Raising a lower bound with many small moment matrices: 5 electrons in 5 orbitals of Sc(CO)₄

Sc(CO)₄, tetrahedral at the metal. Bond lengths in Å: C4–O5, C6–O7 1.15. We keep 5 electrons in 5 delocalized ROHF/6-31G orbitals of the doublet, named by their main parts, and freeze the other 72. Filled in the mean field: 1 = p(C4) + p(O5) − p(C6) − p(O7), 2 = p(C4) + p(O5) + p(C6) + p(O7). Half filled: 3 = dx²−y²(Sc). Empty: 4 = p(C4) − p(O5) + p(C6) − p(O7), 5 = dx²−y²(Sc) + p(C4) − p(O5) − p(C6) + p(O7).

Let a_p and b_p remove an up and a down electron from orbital p, and E_pq = a_p†a_q + b_p†b_q. Then H = Σ h_pq E_pq + ½ Σ (pq|rs) (E_pq E_rs − δ_qr E_ps) is defined by these rounded integrals, with h_pq = h_qp and (pq|rs) = (qp|rs) = (rs|pq). Any others are set to zero. That can drop small repulsion integrals, apart from their mean field, which we add to h. With that and the rounding, this H is only a model of the active space. Energies are in millihartree.
h11 = −1667, h22 = −1666, h33 = −983, h44 = −1203, h55 = −1042, h13 = −35, h15 = 48, h24 = 65, h35 = 173
(11|11) = 364, (11|22) = 366, (11|33) = 199, (11|44) = 327, (11|55) = 290, (22|22) = 367, (22|33) = 199, (22|44) = 327, (22|55) = 290, (33|33) = 290, (33|44) = 231, (33|55) = 269, (44|44) = 361, (44|55) = 329, (55|55) = 332
(12|12) = 252, (13|13) = 19, (14|14) = 74, (15|15) = 55, (23|23) = 18, (24|24) = 78, (25|25) = 54, (34|34) = 44, (35|35) = 59, (45|45) = 164
(11|13) = 30, (11|15) = −39, (11|24) = −50, (11|35) = −58, (22|13) = 31, (22|15) = −39, (22|24) = −51, (22|35) = −59, (33|13) = −17, (33|15) = 17, (33|24) = 24, (33|35) = 46, (44|13) = −3, (44|15) = 18, (44|24) = 17, (44|35) = −54, (55|13) = −11, (55|15) = 22, (55|24) = 25, (55|35) = −10
(12|14) = −61, (12|23) = 39, (12|25) = −48, (12|34) = −91, (12|45) = 173, (13|15) = −31, (13|24) = −38, (13|35) = −9, (14|23) = −35, (14|25) = 63, (14|45) = 5, (15|24) = 65, (15|35) = 3, (23|25) = −30, (23|34) = −4, (23|45) = 7, (24|35) = 8, (25|45) = 7, (34|45) = −83

E₀ is the lowest energy of this finite-basis H for 5 electrons with total spin 1/2. ⟨H⟩ is linear in the moments γ_pq = ⟨E_pq⟩ and Γ(pq|rs) = ⟨E_pq E_rs⟩ − δ_qr γ_ps, the spin-free one- and two-electron reduced density matrices (RDMs). As H is real, we can take the state to be real, with γ_pq = γ_qp and Γ(pq|rs) = Γ(rs|pq) = Γ(qp|sr). Minimizing ⟨H⟩ over all values of the moments that meet a chosen set of necessary conditions is a semidefinite program, and gives a lower bound (the variational 2-RDM method, or bootstrap).

Our operators are the excitations E_pq, the triplet excitations M_pq = √6 b_p†a_q, the singlet pairs S_pq = b_q a_p + b_p a_q, the triplet pairs T_pq = √6 a_q a_p, the hole pairs S† and T†, and c_p = √2 a_p and c†. The square roots only clear fractions. Averaging a state over all directions of its spin leaves γ and Γ unchanged, so we always do so, for trial states too. Then γ and Γ determine the averages of our operators' products. Normal ordering gives
⟨S_pq†S_rs⟩ = Γ(pr|qs) + Γ(ps|qr)

The N-representability conditions that we impose are:
- Sum rules, two for the number of electrons and one for the total spin: Σ γ_pp = 5, Σ_r Γ(pq|rr) = 4γ_pq and Σ Γ(pq|qp) = −4.
- Box bounds: 0 ≤ γ_pp ≤ 2, 0 ≤ Γ(pp|qq) ≤ 4, and any other γ is within ±1 and Γ within ±2.
- ⟨A†A⟩ ≥ 0 for each single operator A above.
- The square O†O has ⟨O†O⟩ ≥ 0 for every real combination O of the operators in a chosen basis, so that their moment matrix ⟨A†B⟩ is positive semidefinite. It has a block for each type of operator, and the constant 1 counts as type E. Complete blocks give the P (S, T), Q (S†, T†) and G (E, M) conditions.

This H is small enough to diagonalize, so we do that first. To make a trial state, we take the main kets of the exact lowest state, and optimize and round their amplitudes. This trial state, which we don't normalize, gives an upper bound. In its kets, pq creates the singlet pair a_p†b_q† + a_q†b_p†, pp creates a_p†b_p†, and a lone p creates a_p†.
ψ = 200|11 22 3⟩ − 16|11 44 3⟩ − 15|22 44 3⟩ + 12|12 45 3⟩ − 10|11 55 3⟩ − 10|22 55 3⟩ + 9|12 33 4⟩ − 7|11 33 5⟩ − 7|22 33 5⟩ + 6|11 22 5⟩ + 6|11 24 3⟩ + 5|22 33 1⟩ + 3|15 22 3⟩ + 3|44 55 3⟩ − 2|22 35 1⟩ + 2|33 44 5⟩
Its energy is U ≈ −5237.467, and its correlation energy, counted from its first ket, is 38. The orbitals hold 1.96, 1.96, 1.01, 0.04 and 0.03 electrons. By the gap we mean U minus the lower bound, and by a gain or loss a rise or fall of the lower bound. We also solve with complete blocks beforehand, and use that bound and E₀ to judge our progress and decide when to stop.

We start with these operators in the basis:
Complete blocks: E, M, S†, T
The bound is then −5253.83.

Small matrices are cheaper than large ones, so instead of enlarging that basis we now choose small sets of operators of one type, and require each set's own moment matrix to be positive semidefinite. Sets may overlap. A step can start a new set, extend one, or merge two, and its cost is the number of new entries below the diagonal. At each step we look for moves that would rule out the current minimizer, and shortlist them by cheap estimates that use ψ. We try each candidate by solving again, and keep the one that gains most for its cost. Those that we show or work through are picked afterwards: the best of each sort of move, and a random sample of the others. Choices are made before rounding, and ties or very near ties are broken arbitrarily. Gains, losses and computed bounds follow from the rounded gaps, so a very small gain or loss shows as zero. Moments, matrix entries, weights and other diagnostics are each rounded from unrounded values, so they can disagree in the last digits, or show as zero when small. Numbers are computed in floating point unless they are called proved. Proved bounds are rounded outwards, and the windows between them come from the printed numbers, as do percentages. By the minimizer we mean the optimal moments, taken near their analytic centre if they aren't unique.

Step 1. The gap is 16.36. We try 18 candidates, and show 4.
candidate | a violated O | ⟨O†O⟩ | in ψ | cost | gain
start {S22, S44} | S44 + 0.1 S22 | −0.022 | 0.024 | 1 | 0.03
start {S33, S44} | S33 + S44 | −0.86 | 0.075 | 1 | 4.89
start {S33, S55} | S33 + S55 | −0.75 | 0.048 | 1 | 5.13
start {S35, S55} | S55 − 0.7 S35 | −0.046 | 0.037 | 1 | 0.07
We start {S33, S55}.

Step 2. The gap is 11.23. We try 12 candidates, and show 6.
The minimizer has Γ(35|35) = −0.029 (0.000 in ψ; coefficient 59 in ⟨H⟩, counting every term with this moment). For A = S33, B = S55 and C = S15,
⟨A†A⟩ = 2Γ(33|33) = 0.0541
⟨A†B⟩ = 2Γ(35|35) = −0.05764, ⟨B†B⟩ = 2Γ(55|55) = 0.0614
⟨A†C⟩ = 2Γ(13|53) = 0.0053, ⟨B†C⟩ = 2Γ(15|55) = −0.0114, ⟨C†C⟩ = Γ(11|55) + Γ(15|51) = 0.034
So O = A + B + 0.2C has ⟨O†O⟩ = −0.00086, against 0.046 in ψ.
candidate | a violated O | ⟨O†O⟩ | in ψ | cost | gain
add S15 to {S33, S55} | S33 + S55 + 0.2 S15 | −0.00086 | 0.046 | 2 | 0.00
add S24 to {S33, S55} | S33 + S55 + 0.1 S24 | −0.0015 | 0.047 | 2 | 0.00
add S35 to {S33, S55} | S33 + S35 | −0.18 | 0.005 | 2 | 4.02
add S44 to {S33, S55} | S33 + S44 | −0.75 | 0.075 | 2 | 3.77
start {S33, S35} | S33 + S35 | −0.18 | 0.005 | 1 | 2.40
start {S33, S44} | S33 + S44 | −0.75 | 0.075 | 1 | 3.73
We start {S33, S44}.

Step 3. The gap is 7.50. We try 18 candidates, and show 8.
candidate | a violated O | ⟨O†O⟩ | in ψ | cost | gain
merge {S33, S55} and {S33, S44} | S33 + 0.5 S44 + 0.5 S55 | −0.012 | 0.059 | 1 | 0.04
add S15 to {S33, S55} | S33 + 0.9 S55 + 0.3 S15 | −0.0026 | 0.042 | 2 | 0.01
add S35 to {S33, S55} | S35 + 0.8 S33 | −0.14 | 0.003 | 2 | 4.15
add S44 to {S33, S55} | S33 + 0.5 S44 + 0.5 S55 | −0.012 | 0.059 | 2 | 0.04
add S15 to {S33, S44} | S33 + S44 + 0.2 S15 | −0.0016 | 0.073 | 2 | 0.01
start {S12, S34, S45} | S45 − 0.8 S34 + 0.1 S12 | −0.18 | 0.018 | 3 | 2.37
start {S33, S35} | S35 + 0.8 S33 | −0.14 | 0.003 | 1 | 2.57
start {S34, S45} | S45 − 0.9 S34 | −0.15 | 0.066 | 1 | 1.38
We start {S33, S35}.

The dual solution is a certificate: it writes ⟨H⟩ as the bound plus nonnegative terms, such as weighted squares. A term's slack is its value in ψ, so the slacks add up to the gap and show where the bound, or ψ, falls short. In a tight certificate, an operator's square can therefore have a large weight only if the operator nearly annihilates ψ. A certificate's split into squares isn't unique, so squares that we quote in different places can come from different splits.

Step 4. The gap is 4.93. We try 18 candidates, and show 7.
Terms with most slack, taking at most one from each block: the square of M35 − 0.62 M55 + 0.49 M44 − 0.14 M24 + … with weight 10 has 1.0; the square of S55 + 0.91 S33 with weight 15 has 0.6.
The minimizer has Γ(34|34) = −0.0321 (0.000 in ψ; coefficient 44 in ⟨H⟩), Γ(35|35) = −0.0232 (0.000 in ψ; coefficient 59 in ⟨H⟩), Γ(33|33) = 0.0256, Γ(44|44) = 0.040, Γ(45|45) = 0.0226 and Γ(55|55) = 0.021. For O = S33 + 0.5 S44 + 0.5 S55,
⟨O†O⟩ = 2Γ(33|33) + 0.5Γ(44|44) + 0.5Γ(55|55) + 2Γ(34|34) + 2Γ(35|35) + Γ(45|45) = 0.0512 + 0.0200 + 0.0105 − 0.0642 − 0.0464 + 0.0226 = −0.0063, against 0.059 in ψ.
candidate | a violated O | ⟨O†O⟩ | in ψ | cost | gain
merge {S33, S55} and {S33, S35} | S35 + 0.9 S33 + 0.9 S55 | −0.090 | 0.0074 | 1 | 1.58
merge {S33, S55} and {S33, S44} | S33 + 0.5 S44 + 0.5 S55 | −0.0063 | 0.059 | 1 | 0.10
merge {S33, S44} and {S33, S35} | S33 + 0.9 S35 + 0.7 S44 | −0.065 | 0.016 | 1 | 0.77
add S35 to {S33, S55} | S35 + 0.9 S33 + 0.9 S55 | −0.090 | 0.0074 | 2 | 1.58
add S44 to {S33, S55} | S33 + 0.5 S44 + 0.5 S55 | −0.0063 | 0.059 | 2 | 0.10
add S11 to {S33, S44} | S33 + S44 + 0.1 S11 | −0.023 | 0.055 | 2 | 0.18
add S13 to {S33, S35} | S35 + 0.6 S33 − 0.05 S13 | −0.0020 | 0.0048 | 2 | 0.05
We merge {S33, S55} and {S33, S35}.

Step 5. The gap is 3.35. We try 15 candidates, and show 7.
Slack in each block or other part of the certificate, leaving out any that rounds to zero: E 1.06, M 1.39, S 0.69, S† 0.19, T 0.02.
Terms with most slack: the square of S33 + 0.46 S44 with weight 18 has 0.7; the square of M15 + 0.82 M44 + 0.61 M35 + 0.61 M24 + … with weight 6.9 has 0.6; the square of E45 + 0.86 E12 + 0.86 E21 + 0.83 E54 + … with weight 102 has 0.38.
The minimizer has Γ(34|34) = −0.0157 (0.000 in ψ; coefficient 44 in ⟨H⟩), Γ(33|33) = 0.0072 (0.014 in ψ), Γ(11|33) = 1.96, Γ(13|31) = −0.99, Γ(13|33) = −0.039, Γ(14|34) = 0.029 and Γ(44|44) = 0.0340. For O = S33 + 0.4 S44 + 0.06 S13,
⟨O†O⟩ = 2Γ(33|33) + 0.32Γ(44|44) + 0.0036[Γ(11|33) + Γ(13|31)] + 1.6Γ(34|34) + 0.24Γ(13|33) + 0.096Γ(14|34) = 0.0144 + 0.0109 + 0.0035 − 0.0251 − 0.0094 + 0.0028 = −0.0029, against 0.034 in ψ.
candidate | a violated O | ⟨O†O⟩ | in ψ | cost | gain
merge {S33, S44} and {S33, S35, S55} | S33 + 0.7 S44 + 0.5 S35 − 0.4 S55 | −0.026 | 0.018 | 2 | 0.22
add S13 to {S33, S44} | S33 + 0.4 S44 + 0.06 S13 | −0.0029 | 0.034 | 2 | 0.03
add S35 to {S33, S44} | S33 + 0.7 S35 + 0.5 S44 | −0.019 | 0.013 | 2 | 0.21
add S55 to {S33, S44} | S33 + 0.8 S44 − 0.7 S55 | −0.022 | 0.035 | 2 | 0.11
add S44 to {S33, S35, S55} | S33 + 0.7 S35 + 0.5 S44 | −0.019 | 0.013 | 3 | 0.22
start {S12, S23, S45} | S45 + 0.12 S12 + 0.03 S23 | −0.0055 | 0.00095 | 3 | 0.01
start {S12, S34, S45} | S45 − 0.5 S34 + 0.1 S12 | −0.028 | 0.0081 | 3 | 0.23
We merge {S33, S44} and {S33, S35, S55}.

Step 6. The gap is 3.13. We try 10 candidates, and show 8.
candidate | a violated O | ⟨O†O⟩ | in ψ | cost | gain
add S13 to {S33, S35, S44, S55} | S35 + 0.5 S55 − 0.1 S13 | −0.010 | 0.017 | 4 | 0.17
add S22 to {S33, S35, S44, S55} | S33 + 0.7 S44 − 0.4 S55 + 0.04 S22 | −0.0035 | 0.032 | 4 | 0.03
add S24 to {S33, S35, S44, S55} | S35 + 0.8 S55 − 0.4 S44 − 0.2 S24 | −0.0018 | 0.015 | 4 | 0.01
start {S12, S23, S45} | S45 + 0.1 S12 + 0.04 S23 | −0.0053 | 0.0024 | 3 | 0.01
start {S12, S34, S45} | S45 − 0.5 S34 + 0.1 S12 | −0.026 | 0.0081 | 3 | 0.13
start {S12, S45} | S45 + 0.12 S12 | −0.0050 | 0.00007 | 1 | 0.01
start {S13, S35, S55} | S35 + 0.5 S55 − 0.1 S13 | −0.010 | 0.017 | 3 | 0.13
start {S15, S24, S35} | S15 − 0.8 S35 + 0.6 S24 | −0.0023 | 0.0088 | 3 | 0.00
We start {S12, S34, S45}.

Step 7. The gap is 3.00. We try 13 candidates, and show 6.
The minimizer has Γ(13|35) = 0.05 (0.00 in ψ; coefficient −18 in ⟨H⟩) and Γ(15|35) = 0.035 (0.001 in ψ; coefficient 6 in ⟨H⟩). For A = S35, B = S55 and C = S13,
⟨A†A⟩ = Γ(33|55) + Γ(35|53) = 0.008
⟨A†B⟩ = 2Γ(35|55) = −0.012, ⟨B†B⟩ = 2Γ(55|55) = 0.033
⟨A†C⟩ = Γ(13|35) + Γ(15|33) = 0.090, ⟨B†C⟩ = 2Γ(15|35) = 0.07, ⟨C†C⟩ = Γ(11|33) + Γ(13|31) = 0.98
So O = A + 0.5B − 0.1C has ⟨O†O⟩ = −0.011, against 0.017 in ψ.
candidate | a violated O | ⟨O†O⟩ | in ψ | cost | gain
add S11 to {S33, S35, S44, S55} | S33 + 0.7 S44 + 0.06 S11 | −0.0054 | 0.040 | 4 | 0.05
add S13 to {S33, S35, S44, S55} | S35 + 0.5 S55 − 0.1 S13 | −0.011 | 0.017 | 4 | 0.19
add S25 to {S12, S34, S45} | S45 − 0.51 S34 + 0.15 S12 − 0.1 S25 | −0.000085 | 0.0050 | 3 | 0.00
start {S11, S22, S44} | S44 + 0.1 S22 + 0.08 S11 | −0.0071 | 0.0027 | 3 | 0.01
start {S13, S35} | S35 − 0.1 S13 | −0.00046 | 0.019 | 1 | 0.00
start {S13, S35, S55} | S35 + 0.5 S55 − 0.1 S13 | −0.011 | 0.017 | 3 | 0.15
We start {S13, S35, S55}.

Step 8. The gap is 2.846. We try 18 candidates, and show 7.
The minimizer has Γ(13|35) = 0.04 (0.00 in ψ; coefficient −18 in ⟨H⟩) and Γ(15|53) = 0.007 (0.002 in ψ; coefficient 6 in ⟨H⟩). For A = S35, B = S15 and C = S13,
⟨A†A⟩ = Γ(33|55) + Γ(35|53) = 0.0103
⟨A†B⟩ = Γ(13|55) + Γ(15|53) = 0.0106, ⟨B†B⟩ = Γ(11|55) + Γ(15|51) = 0.0153
⟨A†C⟩ = Γ(13|35) + Γ(15|33) = 0.076, ⟨B†C⟩ = Γ(11|35) + Γ(13|51) = 0.003, ⟨C†C⟩ = Γ(11|33) + Γ(13|31) = 0.97
So O = A − 0.6B − 0.08C has ⟨O†O⟩ = −0.0026, against 0.022 in ψ.
candidate | a violated O | ⟨O†O⟩ | in ψ | cost | gain
merge {S33, S35, S44, S55} and {S13, S35, S55} | S35 + 0.6 S55 − 0.3 S44 − 0.1 S13 | −0.0019 | 0.018 | 2 | 0.039
add S24 to {S33, S35, S44, S55} | S33 + S35 + 0.34 S55 + 0.13 S44 − 0.1 S24 | −0.00014 | 0.0039 | 4 | 0.001
add S23 to {S12, S34, S45} | S45 − 0.5 S34 + 0.15 S12 + 0.06 S23 | −0.0038 | 0.0066 | 3 | 0.023
add S11 to {S13, S35, S55} | S35 + 0.5 S55 − 0.11 S13 + 0.008 S11 | −0.00011 | 0.018 | 3 | 0.001
add S15 to {S13, S35, S55} | S35 − 0.5 S15 + 0.3 S55 − 0.1 S13 | −0.0049 | 0.022 | 3 | 0.044
add S24 to {S13, S35, S55} | S35 + 0.4 S55 − 0.1 S13 − 0.1 S24 | −0.00046 | 0.017 | 3 | 0.006
start {S15, S24, S35} | S15 − S35 + 0.6 S24 | −0.010 | 0.013 | 3 | 0.021
We merge {S33, S35, S44, S55} and {S13, S35, S55}.

We stop here, because the gap meets our target of 2.807. We did try 10 more candidates, which would have gained up to 0.075, but we leave them out. We end with 2 sets and 13 entries, for which the bound is −5240.274 and the gap is 2.807:
set | loss if removed
S12, S34, S45 | 0.154
S13, S33, S35, S44, S55 | 13.55
Merging all the sets of each type would take 28 entries and leave a gap of 2.807.

Completing every block, which gives all of P, Q and G, would leave a gap of 2.265. Adding the T1 and T2 conditions as well, ⟨O†O + OO†⟩ ≥ 0 for every cubic O, would leave 0.371.

The sum-of-squares certificate for the conditions that we chose, rounded to rational numbers and verified in exact arithmetic, proves E₀ ≥ −5240.274. These are some of its main squares:
weight | operator | slack
241 | S12† − 0.3 S14† − 0.25 S25† + 0.19 S23† + … | 0.03
131 | E45 + 0.85 E12 + 0.82 E21 + 0.76 E54 + … | 0.26
68 | E24 + 0.9 E15 − 0.29 E13 + 0.47 + … | 0.28
62 | S22† + 0.96 S11† − 0.55 S24† − 0.44 S15† + … | 0.05
26 | M25 + 0.89 M14 − 0.14 M41 − 0.13 M23 + … | 0.08
24 | M24 + 0.97 M15 − 0.14 M13 − 0.14 M42 + … | 0.17
Since S12† puts an electron into the nearly full orbital 1, it nearly annihilates ψ, and its square averages to only 0.036 there.
Since E45 takes an electron from the nearly empty orbital 5, it nearly annihilates ψ, and its square averages to only 0.041 there.
To see why M25 and M41 go together, note that M25|12 45 3⟩ = M41|11 22 3⟩. These kets have amplitudes 12 and 200 in ψ, so they cancel in M25 − 0.06 M41. Its square averages to 0.019 in ψ, against 0.040 for M25 alone.

With the trial state, we have proved −5240.274 ≤ E₀ ≤ −5237.467, a window of 2.807, or 7.4% of ψ's correlation energy. Our earlier diagonalization gave E₀ ≈ −5237.794, so the lower bound is off by 2.480 and the upper by 0.327.